B₂⁸⁺ at a bond length of 0.5: a two-sided bound from Temple's inequality, with a James–Coolidge function

Electrons 1 and 2 move around two fixed nuclei on the z axis: A, of charge 5, at z = −0.25, and B, of charge 5, at z = 0.25. Electron 1's distances from them are a₁ and b₁, electron 2's are a₂ and b₂, u is the distance between the electrons, and ∇ acts on the coordinates of both. E is the ground-state energy. In atomic units, without the constant Coulomb energy between A and B,
  H = −∇²/2 + V, with V = −5/a₁ − 5/a₂ − 5/b₁ − 5/b₂ + 1/u.
The task is to bound E from both sides, without a basis set. Proved bounds are rounded outwards at each step, starting from unrounded values, and the window comes from the printed bounds.

Use the prolate spheroidal coordinates λ₁ = (a₁ + b₁)/0.5 and μ₁ = (a₁ − b₁)/0.5, let p₁ = λ₁² − μ₁², and likewise for electron 2, so that V = 1/u − 40λ₁/p₁ − 40λ₂/p₂. The ground state is unique and positive, so it is a function of λ₁, μ₁, λ₂, μ₂ and u that is symmetric in 1 and 2, and even when μ₁ and μ₂ both change sign. With Δ = ∇²,
  |∇λ₁|² = 16(λ₁² − 1)/p₁, |∇μ₁|² = 16(1 − μ₁²)/p₁, |∇u|² = 2, Δλ₁ = 32λ₁/p₁, Δμ₁ = −32μ₁/p₁, Δu = 4/u,
  ∇λ₁·∇u = (λ₁(p₁ − λ₂² − μ₂² + 16u²) + 2λ₂μ₁μ₂)/(2up₁),
  ∇μ₁·∇u = −(μ₁(−p₁ − λ₂² − μ₂² + 16u²) + 2λ₁λ₂μ₂)/(2up₁),
and likewise with 1 and 2 exchanged. The other products of gradients are 0.

Let E₁ be the next level among states of this form. On these states (H − E)(H − E₁) ≥ 0, as no level lies between. For a trial state with mean ⟨H⟩ < E₁ and variance σ² = ⟨H²⟩ − ⟨H⟩², that gives
  ⟨H⟩ − σ²/(E₁ − ⟨H⟩) ≤ E ≤ ⟨H⟩ (Temple's inequality).
E₁ may be replaced by a proved lower bound that is still above ⟨H⟩, but not by a variational estimate, which is too high. So first bound E₁ from below.

Leaving out the repulsion can only lower each level, and leaves sums of two orbital energies. The two orbitals have opposite angular momenta about the axis, and a larger angular momentum costs more. The lowest such state of this form is 1σg², and every other is at least as high as 1σg2σg, 1σu² or 1πu².

To bound the orbital energies from below, let T = (k² − ∇²)/2 for one electron, and let −U be its attraction to the nuclei. By the Birman–Schwinger principle, it has as many levels below −k²/2 as kT⁻¹U has eigenvalues above k. For one nucleus of charge Z, that operator's eigenvalues are Z/n, and its eigenfunctions are the Sturmians of shell n, which are hydrogen-like orbitals that all have the exponent k. Keep the shells n ≤ N on each nucleus, and raise its other eigenvalues to Z/(N + 1). The result is the constant 10/(N + 1) plus an operator of finite rank, whose eigenvalues come from the Sturmians' overlaps, such as (1 + kR) exp(−kR) for two 1s Sturmians a distance R apart. Solving for k, separately for each parity in x, y and z, gives these lower bounds:
  orbital | N = 1 | N = 2 | N = 3
  1σg | −30.06 | −26.18 | −25.39
  2σg | −12.51 | −9.66 | −8.85
  1σu | −25.81 | −19.92 | −18.40
  1πu | −12.51 | −10.54 | −10.27
Those for N = 3 were verified in interval arithmetic. They give −34.24 for 1σg2σg, −36.80 for 1σu² and −20.54 for 1πu², which proves E₁ ≥ −36.8.

Now take ψ = P exp(−S), with P a polynomial and S = α(λ₁ + λ₂). Then
  Hψ = (WP + ∇S·∇P − ΔP/2) exp(−S), with W = V + ΔS/2 − |∇S|²/2.
If every term of P has a factor 1 + u/2 or u², the pole 1/u cancels. The variance is the mean square of Hψ/ψ − ⟨H⟩, the deviation of the local energy. The tables of regions show where that is large, but do not steer the search. Each round screens the unused terms in a fixed list of 42, with rough integrals and exponents. It shortlists the three that look best and, at random, up to three that look poorer, optimizes these more accurately, and keeps whichever gives the least σ². From round 4 on, it also keeps the runner-up, not counting near-ties, if that cuts σ² by a further 12% or so. For each state that is kept, P is optimized again after S is rounded. These rounds are only computed, and the last state is then treated rigorously.

Start with S = 1.7(λ₁ + λ₂) and P = 1 + u/2.
Then ⟨H⟩ ≈ −45.2 and σ² ≈ 110. Temple's correction is about 110/8.4 ≈ 13.

Round 1. Of five regions, which may overlap, these have the largest shares of the variance:
  region | probability | share of σ² | mean deviation there
  an electron within 0.05 of a nucleus | 2% | 46% | −40
  μ₁μ₂ > 0.4 | 7% | 20% | −12
  μ₁μ₂ < −0.4 | 9% | 25% | −12
With the parameters that minimize σ² for each shortlisted term:
  term | its coefficient | ⟨H⟩ | σ²
  (1 + u/2)(λ₁μ₁² + λ₂μ₂²) | 0.74 | −46.53 | 21.9
  (1 + u/2)(μ₁³μ₂ + μ₁μ₂³) | no gain (meaning under about 1%)
  (1 + u/2)(μ₁² + μ₂²) | 0.80 | −46.80 | 6.21
  (1 + u/2)(λ₁μ₂² + λ₂μ₁²) | 0.43 | −46.68 | 15.2
Keep (1 + u/2)(μ₁² + μ₂²). Rounded, S = 1.62(λ₁ + λ₂) and P = (1 + u/2)(1 + 0.8(μ₁² + μ₂²)).
Then ⟨H⟩ ≈ −46.80 and σ² ≈ 6.2. Temple's correction is about 6.2/10 ≈ 0.62.

Round 2. Of five regions, which may overlap, these have the largest shares of the variance:
  region | probability | share of σ² | mean deviation there
  an electron within 0.05 of a nucleus | 3% | 36% | −3
  μ₁μ₂ > 0.4 | 12% | 29% | −1.0
  μ₁μ₂ < −0.4 | 16% | 30% | −1.2
With the parameters that minimize σ² for each shortlisted term:
  term | its coefficient | ⟨H⟩ | σ²
  μ₁²μ₂²(1 + u/2) | 0.47 | −46.83 | 2.75
  u²(μ₁² + μ₂²) | no gain
  (1 + u/2)(λ₁μ₁²μ₂² + λ₂μ₁²μ₂²) | 0.17 | −46.82 | 3.17
  λ₁λ₂μ₁μ₂(1 + u/2) | no gain
  (1 + u/2)(μ₁⁴μ₂² + μ₁²μ₂⁴) | 0.23 | −46.83 | 1.75
  μ₁μ₂u³ | −0.63 | −46.80 | 5.78
Keep (1 + u/2)(μ₁⁴μ₂² + μ₁²μ₂⁴). Rounded, S = 1.6(λ₁ + λ₂) and P = (1 + u/2)(1 + 0.7(μ₁² + μ₂²) + 0.24(μ₁⁴μ₂² + μ₁²μ₂⁴)).
Then ⟨H⟩ ≈ −46.83 and σ² ≈ 1.8. Temple's correction is about 1.8/10 ≈ 0.18.

Round 3. Of five regions, which may overlap, these have the largest shares of the variance:
  region | probability | share of σ² | mean deviation there
  u < 0.2 | 8% | 16% | −0.9
  an electron within 0.05 of a nucleus | 3% | 18% | −0.8
  μ₁μ₂ > 0.4 | 12% | 15% | −0.1
With the parameters that minimize σ² for each shortlisted term:
  term | its coefficient | ⟨H⟩ | σ²
  (1 + u/2)(λ₁μ₁³μ₂ + λ₂μ₁μ₂³) | no gain
  (1 + u/2)(λ₁μ₁⁴ + λ₂μ₂⁴) | 0.044 | −46.83 | 1.45
  (1 + u/2)(λ₁² + λ₂²) | −0.0095 | −46.84 | 1.69
  (1 + u/2)(μ₁⁴ + μ₂⁴) | 0.056 | −46.83 | 1.39
One more, within 2% of the best, is left out of the table.
Keep (1 + u/2)(μ₁⁴ + μ₂⁴). Rounded, S = 1.6(λ₁ + λ₂) and P = (1 + u/2)(1 + 0.65(μ₁² + μ₂²) + 0.2(μ₁⁴μ₂² + μ₁²μ₂⁴) + 0.06(μ₁⁴ + μ₂⁴)).
Then ⟨H⟩ ≈ −46.83 and σ² ≈ 1.4. Temple's correction is about 1.4/10 ≈ 0.14.

Round 4. Of five regions, which may overlap, these have the largest shares of the variance:
  region | probability | share of σ² | mean deviation there
  u < 0.2 | 8% | 17% | −1.0
  μ₁μ₂ > 0.4 | 12% | 15% | −0.3
  μ₁μ₂ < −0.4 | 16% | 18% | −0.5
With the parameters that minimize σ² for each shortlisted term:
  term | its coefficient | ⟨H⟩ | σ²
  u²(λ₁ + λ₂) | −0.055 | −46.84 | 1.09
  u³(λ₁ + λ₂) | −0.035 | −46.84 | 1.24
  μ₁²μ₂²(1 + u/2) | 0.29 | −46.84 | 1.11
  u² | −0.28 | −46.84 | 0.994
  (1 + u/2)(λ₁²μ₂² + λ₂²μ₁²) | no gain
Keep u². Rounded, S = 1.58(λ₁ + λ₂) and P = (1 + u/2)(1 + 0.64(μ₁² + μ₂²) + 0.2(μ₁⁴μ₂² + μ₁²μ₂⁴) + 0.06(μ₁⁴ + μ₂⁴)) − 0.3u².
Then ⟨H⟩ ≈ −46.84 and σ² ≈ 1.0. Temple's correction is about 1.0/10 ≈ 0.10.

Round 5. Of five regions, which may overlap, these have the largest shares of the variance:
  region | probability | share of σ² | mean deviation there
  an electron within 0.05 of a nucleus | 3% | 14% | 0.4
  μ₁μ₂ > 0.4 | 13% | 13% | 0.1
  μ₁μ₂ < −0.4 | 16% | 30% | −0.7
With the parameters that minimize σ² for each shortlisted term:
  term | its coefficient | ⟨H⟩ | σ²
  μ₁μ₂(1 + u/2) | −0.13 | −46.850 | 0.755
  (1 + u/2)(λ₁μ₁μ₂ + λ₂μ₁μ₂) | −0.044 | −46.849 | 0.790
  (1 + u/2)(λ₁² + λ₂²) | no gain
  u³ | no gain
  (1 + u/2)(λ₁λ₂μ₁² + λ₁λ₂μ₂²) | no gain
  μ₁²μ₂²(1 + u/2) | 0.28 | −46.844 | 0.716
The table's best two together give σ² ≈ 0.496.
Keep μ₁²μ₂²(1 + u/2) and μ₁μ₂(1 + u/2). Rounded, S = 1.58(λ₁ + λ₂) and P = (1 + u/2)(1 + 0.58(μ₁² + μ₂²) + 0.08(μ₁⁴μ₂² + μ₁²μ₂⁴) + 0.09(μ₁⁴ + μ₂⁴) + 0.27μ₁²μ₂² − 0.1μ₁μ₂) − 0.3u².
Then ⟨H⟩ ≈ −46.853 and σ² ≈ 0.51. Temple's correction is about 0.51/10 ≈ 0.051.

Round 6. With the parameters that minimize σ² for each shortlisted term:
  term | its coefficient | ⟨H⟩ | σ²
  (1 + u/2)(λ₁μ₁⁴ + λ₂μ₂⁴) | no gain
  (1 + u/2)(λ₁μ₂⁴ + λ₂μ₁⁴) | −0.018 | −46.853 | 0.463
  u²(μ₁² + μ₂²) | −0.23 | −46.855 | 0.252
  u²(μ₁⁴ + μ₂⁴) | −0.15 | −46.855 | 0.329
  u²(λ₁μ₂² + λ₂μ₁²) | −0.069 | −46.855 | 0.333
Keep u²(μ₁² + μ₂²). Rounded, S = 1.56(λ₁ + λ₂) and P = (1 + u/2)(1 + 0.6(μ₁² + μ₂²) + 0.08(μ₁⁴μ₂² + μ₁²μ₂⁴) + 0.1(μ₁⁴ + μ₂⁴) + 0.3μ₁²μ₂² − 0.14μ₁μ₂) − 0.3u² − 0.24u²(μ₁² + μ₂²).
Then ⟨H⟩ ≈ −46.855 and σ² ≈ 0.26. Temple's correction is about 0.26/10 ≈ 0.026.

Round 7. Of five regions, which may overlap, these have the largest shares of the variance:
  region | probability | share of σ² | mean deviation there
  u < 0.2 | 8% | 21% | −0.5
  an electron over 0.5 from both nuclei | 11% | 20% | 0.3
  μ₁μ₂ > 0.4 | 12% | 26% | 0.2
With the parameters that minimize σ² for each shortlisted term:
  term | its coefficient | ⟨H⟩ | σ²
  u³ | 0.18 | −46.856 | 0.207
  u⁴ | 0.081 | −46.855 | 0.221
  λ₁λ₂μ₁μ₂(1 + u/2) | −0.019 | −46.856 | 0.220
  μ₁μ₂u³ | −0.089 | −46.856 | 0.243
Keep u³. Rounded, S = 1.56(λ₁ + λ₂) and P = (1 + u/2)(1 + 0.61(μ₁² + μ₂²) + 0.08(μ₁⁴μ₂² + μ₁²μ₂⁴) + 0.1(μ₁⁴ + μ₂⁴) + 0.28μ₁²μ₂² − 0.14μ₁μ₂) − 0.45u² − 0.25u²(μ₁² + μ₂²) + 0.17u³.
Then ⟨H⟩ ≈ −46.856 and σ² ≈ 0.21. Temple's correction is about 0.21/10 ≈ 0.021.

Round 8. With the parameters that minimize σ² for each shortlisted term:
  term | its coefficient | ⟨H⟩ | σ²
  (1 + u/2)(λ₁² + λ₂²) | −0.0083 | −46.857 | 0.174
  (1 + u/2)(λ₁μ₁⁴ + λ₂μ₂⁴) | no gain
  (1 + u/2)(λ₁μ₂⁴ + λ₂μ₁⁴) | no gain
  u²(λ₁² + λ₂²) | −0.012 | −46.856 | 0.185
  (1 + u/2)(λ₁³ + λ₂³) | −0.0020 | −46.857 | 0.169
Keep (1 + u/2)(λ₁³ + λ₂³). Rounded, S = 1.55(λ₁ + λ₂) and P = (1 + u/2)(1 + 0.61(μ₁² + μ₂²) + 0.08(μ₁⁴μ₂² + μ₁²μ₂⁴) + 0.1(μ₁⁴ + μ₂⁴) + 0.28μ₁²μ₂² − 0.14μ₁μ₂ − 0.002(λ₁³ + λ₂³)) − 0.46u² − 0.3u²(μ₁² + μ₂²) + 0.25u³.
Then ⟨H⟩ ≈ −46.856 and σ² ≈ 0.17. Temple's correction is about 0.17/10 ≈ 0.017.

Round 9. Of five regions, which may overlap, these have the largest shares of the variance:
  region | probability | share of σ² | mean deviation there
  an electron over 0.5 from both nuclei | 11% | 21% | 0.1
  μ₁μ₂ > 0.4 | 12% | 34% | 0.3
  μ₁μ₂ < −0.4 | 17% | 18% | −0.15
With the parameters that minimize σ² for each shortlisted term:
  term | its coefficient | ⟨H⟩ | σ²
  (1 + u/2)(λ₁ + λ₂) | 0.031 | −46.857 | 0.158
  (1 + u/2)(λ₁² + λ₂²) | no gain
  (1 + u/2)(λ₁²λ₂ + λ₁λ₂²) | no gain
Three more, within 2% of the best, are left out of the table.
Keep (1 + u/2)(λ₁ + λ₂). Rounded, S = 1.57(λ₁ + λ₂) and P = (1 + u/2)(1 + 0.65(μ₁² + μ₂²) + 0.09(μ₁⁴μ₂² + μ₁²μ₂⁴) + 0.1(μ₁⁴ + μ₂⁴) + 0.3μ₁²μ₂² − 0.15μ₁μ₂ − 0.0031(λ₁³ + λ₂³) + 0.03(λ₁ + λ₂)) − 0.5u² − 0.27u²(μ₁² + μ₂²) + 0.27u³.
Then ⟨H⟩ ≈ −46.857 and σ² ≈ 0.16. Temple's correction is about 0.16/10 ≈ 0.016.

Round 10. With the parameters that minimize σ² for each shortlisted term:
  term | its coefficient | ⟨H⟩ | σ²
  (1 + u/2)(λ₁²λ₂ + λ₁λ₂²) | −0.0023 | −46.857 | 0.147
  (1 + u/2)(λ₁² + λ₂²) | −0.061 | −46.858 | 0.122
  μ₁²μ₂²u² | −0.064 | −46.857 | 0.156
  λ₁λ₂μ₁μ₂(1 + u/2) | −0.012 | −46.857 | 0.149
Keep (1 + u/2)(λ₁² + λ₂²). Rounded, S = 1.57(λ₁ + λ₂) and P = (1 + u/2)(1 + 0.72(μ₁² + μ₂²) + 0.095(μ₁⁴μ₂² + μ₁²μ₂⁴) + 0.115(μ₁⁴ + μ₂⁴) + 0.33μ₁²μ₂² − 0.17μ₁μ₂ + 0.006(λ₁³ + λ₂³) + 0.14(λ₁ + λ₂) − 0.06(λ₁² + λ₂²)) − 0.56u² − 0.3u²(μ₁² + μ₂²) + 0.3u³.
Then ⟨H⟩ ≈ −46.858 and σ² ≈ 0.13. Temple's correction is about 0.13/10 ≈ 0.013.

Round 11. Of five regions, which may overlap, these have the largest shares of the variance:
  region | probability | share of σ² | mean deviation there
  u < 0.2 | 8% | 20% | −0.2
  an electron over 0.5 from both nuclei | 10% | 21% | −0.16
  μ₁μ₂ > 0.4 | 12% | 33% | 0.1
With the parameters that minimize σ² for each shortlisted term:
  term | its coefficient | ⟨H⟩ | σ²
  u²(λ₁μ₂² + λ₂μ₁²) | no gain
  λ₁λ₂μ₁μ₂(1 + u/2) | −0.013 | −46.858 | 0.113
  u⁴ | −0.22 | −46.858 | 0.109
  u³(λ₁ + λ₂) | −0.033 | −46.858 | 0.116
  u²(μ₁⁴ + μ₂⁴) | −0.029 | −46.858 | 0.120
Keep u⁴. Rounded, S = 1.57(λ₁ + λ₂) and P = (1 + u/2)(1 + 0.73(μ₁² + μ₂²) + 0.098(μ₁⁴μ₂² + μ₁²μ₂⁴) + 0.12(μ₁⁴ + μ₂⁴) + 0.33μ₁²μ₂² − 0.17μ₁μ₂ + 0.0078(λ₁³ + λ₂³) + 0.153(λ₁ + λ₂) − 0.067(λ₁² + λ₂²)) − 0.7u² − 0.3u²(μ₁² + μ₂²) + 0.65u³ − 0.22u⁴.
Then ⟨H⟩ ≈ −46.858 and σ² ≈ 0.11. Temple's correction is about 0.11/10 ≈ 0.011.
One more round still finds a gain, but only 11 rounds were planned, so stop here.

For the last state kept, Neumann's expansion of 1/u reduces the integrals to one dimension, where they were enclosed in interval arithmetic. One term of (Hψ)² has a factor 1/u², which that expansion can't treat. It is the square of a vector's component along the line between the electrons, and where they are close it was bounded by the whole vector's square, which adds a little to the variance. The result is ⟨H⟩ ≈ −46.85793 and σ² ≤ 0.115. Temple's correction is at most 0.115/10.0 ≤ 0.0115, which proves −46.8695 ≤ E ≤ −46.8579, a window of 0.012.